Heat-bath dynamics of a lattice gas with excluded distances

Each site of an infinite chain is empty (0) or holds a particle (1). There may be no pair of particles at distance 3. A configuration's weight has a factor 2 for each pair of particles at distance 1 and 1/2 for each pair of particles at distance 2. At rate 1 each site is redrawn given all the others. Bound the generator's gap Δ in equilibrium.

All bounds are rounded outwards (lower ones down, upper ones up). The percentage width comes from the printed bounds, as does the percentage after “at least”, which is rounded down.

Minus the generator is H = Σhᵢ, with projectors hᵢ = 1 − (conditional average over site i). In each context, with a dot for that site, the odds of 0:1 are
1:1 in 000·000 000·110 011·000
2:1 in 000·010 010·000
1:2 in 000·100 001·000
1:4 in 001·100
4:1 in 010·010
Elsewhere its value is forced.
The moves connect all fillings of 4 or more sites, so only constants are invariant.

Path coupling gives Δ ≥ κ if a one-site difference between two copies always heals faster, by κ, than it spreads. It spreads to a neighbour at the difference of that neighbour's two flip rates. The worst contexts, one for each net rate:
context | healing rate | spreading rates at offsets −3,−2,−1,1,2,3 | net
000000·000100 | 1 | 1/2, 1/6, 1/6, 0, 2/15, 2/3 | −19/30
000000·000000 | 1 | 1/2, 1/6, 1/6, 1/6, 1/6, 1/2 | −2/3
001000·010100 | 1 | 2/3, 2/15, 0, 0, 2/15, 4/5 | −11/15
000010·000100 | 1 | 2/3, 1/6, 2/15, 0, 2/15, 2/3 | −23/30
001010·010100 | 1 | 4/5, 2/15, 0, 0, 2/15, 4/5 | −13/15
So it fails.

On 2 free sites (in parentheses) between fixed ones, the nonzero blocks of H are
000(00,01,10,11)000: [[6,−3,−3,0], [−3,7,0,−4], [−3,0,7,−4], [0,−2,−2,4]]/6, eigenvalues 0, 5/6, 7/6, 2
000(00,10)001 (and 17 more with this spectrum): [[1,−1], [−1,1]]/2, eigenvalues 0, 1
000(00,01,10,11)100 (and 1 more with this spectrum): [[30,−20,−10,0], [−10,25,0,−15], [−20,0,44,−24], [0,−15,−6,21]]/30, characteristic polynomial x(x − 2)(45x² − 90x + 44), eigenvalues 0, (15 − √5)/15, (15 + √5)/15, 2

On 3 free sites, the slowest blocks of H are
000(000,001,010,011,100,101,110,111)000: [[45,−15,−15,0,−15,0,0,0], [−15,45,0,−20,0,−10,0,0], [−15,0,55,−20,0,0,−20,0], [0,−10,−10,35,0,0,0,−15], [−15,0,0,0,45,−10,−20,0], [0,−20,0,0,−20,64,0,−24], [0,0,−10,0,−10,0,35,−15], [0,0,0,−15,0,−6,−15,36]]/30, characteristic polynomial x(6x − 5)(6x − 11)(x − 3)(180x⁴ − 1140x³ + 2597x² − 2508x + 861), eigenvalues 0, 5/6, 0.845, 1.32, 11/6, …
000(000,010,100,110)001 (and 1 more with this spectrum): [[6,−3,−3,0], [−3,7,0,−4], [−3,0,7,−4], [0,−2,−2,4]]/6, eigenvalues 0, 5/6, 7/6, 2
000(000,001,100,101)010 (and 5 more with this spectrum): [[25,−10,−15,0], [−20,30,0,−10], [−15,0,21,−6], [0,−20,−24,44]]/30, characteristic polynomial x(x − 2)(45x² − 90x + 44), eigenvalues 0, (15 − √5)/15, (15 + √5)/15, 2
010(000,001,100,101)010: [[10,−5,−5,0], [−10,13,0,−3], [−10,0,13,−3], [0,−12,−12,24]]/15, eigenvalues 0, 13/15, 17/15, 2

The transfer matrix on 000, 001, 010, 011, 100, 101, 110, 111 is [[2,2,0,0,0,0,0,0], [0,0,2,4,0,0,0,0], [0,0,0,0,2,1,0,0], [0,0,0,0,0,0,2,2], [2,0,0,0,0,0,0,0], [0,0,2,0,0,0,0,0], [0,0,0,0,2,0,0,0], [0,0,0,0,0,0,2,0]]/2. From (x + 1)(2x⁷ − 4x⁶ + 3x⁵ − 2x⁴ − 4x² + 2) = 0 its top eigenvalue is 1.671, with left vector (1, 0.5984, 0.4362, 0.7162, 0.6710, 0.1305, 0.6851, 0.4286) and right (1, 0.6710, 0.4362, 0.3426, 0.5984, 0.2611, 0.3581, 0.2143). Unrounded, these give P(0000) = 0.229, P(0001) = 0.154, P(0010) = 0.060, P(0011) = 0.094, P(0100) = 0.060, P(0101) = 0.013, P(0110) = 0.059, P(0111) = 0.035, P(1000) = 0.154, P(1010) = 0.013, P(1100) = 0.094, P(1110) = 0.035.

Upper bounds. A test function Σₓe^(ikx)uₓ gives Δ ≤ f/S, its Dirichlet form over its variance, per site. Below, [w] is 1 where the string w occurs and 0 elsewhere. For u = [0] at k = π/3, f sums probability × rate × |change|² over one direction of each move that contributes: (1→0)11 0.0352 × 1/2 × 1; 0(1→0)10 0.0588 × 1/3 × 1; 00(1→0)00 0.0491 × 1/2 × 1; 00(1→0)01 0.0107 × 2/3 × 1; 10(1→0)00 0.0107 × 2/3 × 1; 10(1→0)01 0.00234 × 4/5 × 1; 1(1→0)1 0.0352 × 1/5 × 1; 01(1→0)0 0.0588 × 1/3 × 1; 11(1→0) 0.0352 × 1/2 × 1. S is the Fourier sum of the covariances at all distances, and both come from unrounded values. The best few distinct bounds from each length of string, with k the best multiple of π/2 or π/3 for each u:
u | mean | covariance at distance 0, 1, … | k | S | f | Δ ≤
[0] | 0.704 | 0.208, 0.0415, −0.0394 | π/3 | 0.710 | 0.122 | 0.172
[00] | 0.537 | 0.249, 0.0948, −0.0591 | π/3 | 0.953 | 0.197 | 0.207
[01] | 0.167 | 0.139, −0.0279, −0.0148 | π/3 | 0.258 | 0.0850 | 0.330
[000] | 0.383 | 0.236, 0.0825, −0.00958 | π/3 | 0.697 | 0.217 | 0.312
[001] | 0.154 | 0.130, −0.0237, −0.0237 | π/3 | 0.2585 | 0.08507 | 0.330
[0001] | 0.154 | 0.130, −0.0237, −0.0237, −0.0237 | π/3 | 0.2585 | 0.08507 | 0.330
Optimizing u on 4, 5, 6, 7, 9 sites (4, 6, 9, 18, 50 parameters, 0.1 s) gives Δ ≤ 0.172, 0.171, 0.169, 0.159, 0.159 at k = π/3.

Lower bounds. Let εₘ be the least nonzero level of m consecutive terms with the worst fixed boundary. Terms more than 3 apart commute, so their products are ≥ 0, and ‖h‖ ≤ 1. Squaring the block and adding its translates, as Knabe did, then gives Δ ≥ (mεₘ − 3²)/(m − 3), which no length below makes positive. More flexibly, a semidefinite program makes Σᵢⱼhᵢhⱼ/(m − |i − j|) − γΣhᵢ/m + Y⊗1 − 1⊗Y ≥ 0 on the block, where Y acts on the excited states of m − 1 terms, within each class of strings that they connect. Over all translates Y cancels and only distant products are missing, so H² ≥ γH and Δ ≥ γ.
m | largest matrix | εₘ ≥ | that boundary | unknowns in Y | γ | seconds
4 | 12 | 1/3 | 001…100 | 109 | fails (≈ −0.17) | 0.09
5 | 18 | 0.3103 | 000…100 | 341 | fails (≈ −0.16) | 0.2
6 | 27 | 0.3103 | 001…001 | 974 | fails (≈ −0.13) | 0.8
7 | 45 | 0.2799 | 000…000 | 2660 | 0.112 | 7
8 | 75 | 0.2684 | 000…000 | 7198 | 0.119 | 63
9 | 125 | 0.2659 | 000…010 | – | not run | 0.1

What mattered at m = 7. Each version of that inequality is limited by a worst block state (uncertified), whose products at distance 0, 1, … add up to about the best γ, in units of its energy. With Y = 0 it has 20.1, 4.6, 3.9, 42.8, 3.9, 4.6, 20.1% of its energy on successive terms (averaged over degenerate states), whereas Y forces equal shares.
version | % of its energy in the leading contexts | products by distance | γ
Y = 0 | 000·100: 29, 001·000: 29, 000·000: 22, 001·100: 6, the rest: 14 | 1.000, −0.091, −0.043, −1.014, 0.002, ≈0, ≈0 | none
no products beyond distance 3 | 000·000: 22, 000·110: 16, 011·000: 16, 000·100: 12, the rest: 34 | 1.000, −0.067, −0.082, −0.960 | none
full | 000·000: 23, 000·110: 14, 011·000: 14, 000·100: 14, the rest: 35 | 1.000, −0.081, −0.088, −0.748, 0.002, 0.005, 0.023 | 0.112

So 0.119 ≤ Δ ≤ 0.159, a width of 25% of the upper bound. The level ε₉ exceeds Δ by at least 67%.